Is there a complete gap above band 1 of a hexagonal lattice with plane group p3m1?

An atom in the infinite continuum has H = −∇² + V with

V = 0.8 [sin x − sin y − sin(x − y)] + 0.3 [sin(3x − 2y) − sin(3x − y) + sin(2x − 3y) − sin(2x + y) − sin(x − 3y) + sin(x + 2y)].

The coordinates are the phases bᵢ·r of the cell's reciprocal basis, so ∇² = ∂x² + ∂x∂y + ∂y², with energies in units of ħ²b₁²/2m. Reciprocal vectors G = (h, j) have integer entries, and |G|² = h² + hj + j². Bound Δ = min E₂(k) − max E₁(k), over the whole Brillouin zone of the primitive cell.

Bounds are rounded outwards (lower ones down, upper ones up), and squared distances are rounded up. Percentages and bounds on Δ come from the printed numbers, unless marked “before rounding” or “by slope”.

Term by term V ≥ −(0.8×3 + 0.3×6) = −4.2, and subdividing the cell proves V ≥ v = −2.12. Treated as separate oscillators (uncertified), the wells give no gap above band 1, to the digits shown.

well at (in units of π) | per primitive cell | V | curvatures κ | quanta √(2κ) | lowest level
(1.14, 0.27) | 3 | −2.12 | 0.978, 6.24 | 1.40, 3.53 | 0.35
(0.22, 0.45) | 3 | −0.56 | 2.58, 2.79 | 2.27, 2.36 | 1.76
(2/3, 4/3) | 1 | 0.52 | 4.42, 4.42 | 2.97, 2.97 | 3.49

Symmetry and time reversal leave 1/12 of the zone, a triangle with corners Γ = (0, 0), M = (1/2, 0) and K = (1/3, 1/3), where |k|² ≤ 1/3. Plane waves up to a cutoff give upper bounds. On the rest H(k) ≥ d(G) = (|G| − |k|max)² − 2.12. If every d exceeds 0.4, subtracting Σ V|G⟩⟨G|V/(d − 0.4) over them (Schur) gives a lower matrix, whose levels below 0.4 are lower bounds at every k. Where a coarse search puts the edges, the two matrices give:

G² up to | waves | least d | E₁ at K | E₂ at M
3 | 13 | (√4 − 0.577)² − 2.12 ≈ −0.1 | ≤ −0.684, no lower bound | ≤ 0.189, no lower bound
4 | 19 | (√7 − 0.577)² − 2.12 ≈ 2.2 | [−0.815, −0.720] | [−0.013, 0.106]
13 | 55 | (√16 − 0.577)² − 2.12 ≈ 9.6 | [−0.7489, −0.7476] | [0.0646, 0.0666]
27 | 97 | (√28 − 0.577)² − 2.12 ≈ 20.1 | [−0.748476, −0.748457] | [0.065091, 0.065108]

With 97 waves, the symmetry points and corners show that Δ ≤ 0.066 + 0.749 = 0.815:

k | levels for V = 0 | E₁ | E₂
Γ | 0, 1 (×6) | [−0.775, −0.774] | [0.251, 0.252]
M | 1/4 (×2) | [−0.752, −0.751] | [0.065, 0.066]
K | 1/3 (×3) | [−0.749, −0.748] | [0.070, 0.071]

In between, use that H(k) − |k|² is affine in k. Cut the domain into six cells and freeze the lowest state of each centre. Its energy is at least E₁ and convex in k, so the corners prove E₁ ≤ −0.718, as the worst cell keeps the better bound that the same test gave on a larger cell, from which it was cut:

corners | top Ritz value there | bound kept from a larger cell
Γ, (1/4, 0), (1/6, 1/6) | −0.748, −0.754, −0.745 | –
(1/6, 1/6), (1/3, 1/12), K | −0.742, −0.745, −0.714 | −0.718 on (1/6, 1/6), M, K
(1/4, 0), (1/3, 1/12), (1/6, 1/6) | −0.756, −0.746, −0.754 | –
(1/4, 0), M, (1/3, 1/12) | −0.745, −0.732, −0.752 | –
(1/3, 1/12), (5/12, 1/6), K | −0.736, −0.747, −0.731 | –
(1/3, 1/12), M, (5/12, 1/6) | −0.746, −0.744, −0.742 | –

For E₂, cut the domain afresh, and in each cell add to the lower matrix a large multiple of the projector on the centre's lowest state. That has rank one, so the least eigenvalue μ is still at most E₂. For any point c, μ − |k − c|² is concave in k, so its least value at the corners bounds the whole cell. With rounded entries this gives E₂ ≥ 0.046:

corners | μ there | c | squared distance to c | least difference
Γ, (1/4, 0), (1/6, 1/6) | 0.228, 0.136, 0.114 | (1/6, 1/6) | 0.084, 0.021, 0 | 0.114
(1/6, 1/6), (1/3, 1/12), K | 0.110, 0.085, 0.050 | (0.33, 0.28) | 0.059, 0.039, 0.004 | 0.046
(1/4, 0), (1/3, 1/12), (1/6, 1/6) | 0.139, 0.078, 0.125 | (1/3, 1/12) | 0.021, 0, 0.021 | 0.078
(1/4, 0), M, (1/3, 1/12) | 0.125, 0.047, 0.085 | M | 0.063, 0, 0.021 | 0.047
(1/3, 1/12), (5/12, 1/6), K | 0.075, 0.066, 0.061 | (0.33, 0.24) | 0.025, 0.007, 0.010 | 0.050
(1/3, 1/12), M, (5/12, 1/6) | 0.077, 0.063, 0.065 | (0.46, 0.08) | 0.016, 0.005, 0.006 | 0.058

Conversely, E₁ ≥ −0.748476 at K and E₂ ≤ 0.065108 at M, so Δ ≤ 0.813584. The slack is the distance to that, as a share of its size. Now bisect the worst cell repeatedly, each half keeping its parent's bound if that is better. Here the corner values and distances aren't rounded. For comparison, the last column uses only that √(E + 2.12) has slope at most 1 in k, with at least as many cells.

cells | max E₁ ≤ | min E₂ ≥ | Δ ≥ | slack | time | Δ ≥, by slope
1 + 1 | −0.657 | −0.008 | 0.649 | 20% | 16 ms | −0.989
6 + 6 | −0.718 | 0.047 | 0.765 | 6.0% | 0.1 s | −0.053
24 + 24 | −0.7460 | 0.0645 | 0.8105 | 0.38% | 0.6 s | 0.433
100 + 100 | −0.748427 | 0.065091 | 0.813518 | 0.0081% | 2.3 s | 0.634

So 0.813518 ≤ Δ ≤ 0.813584, and the gap is complete. Before rounding, the cutoff's uncertainty in the two levels behind the upper bound makes up 53% of this interval. Discarding the cells whose bounds rule them out puts the maximum within 0.11 of K and the minimum within 0.019 of M, up to symmetry, so the gap is indirect.

The same proof at other depths gives:

V scaled by | max E₁ | min E₂ | Δ
0.25 | [0.123, 0.124] | [0.297, 0.298] | [0.173, 0.175]
0.5 | [−0.140, −0.139] | [0.272, 0.274] | [0.411, 0.414]
0.75 | [−0.434, −0.433] | [0.198, 0.199] | [0.631, 0.633]
1 | [−0.748476, −0.748427] | [0.065091, 0.065108] | [0.813518, 0.813584]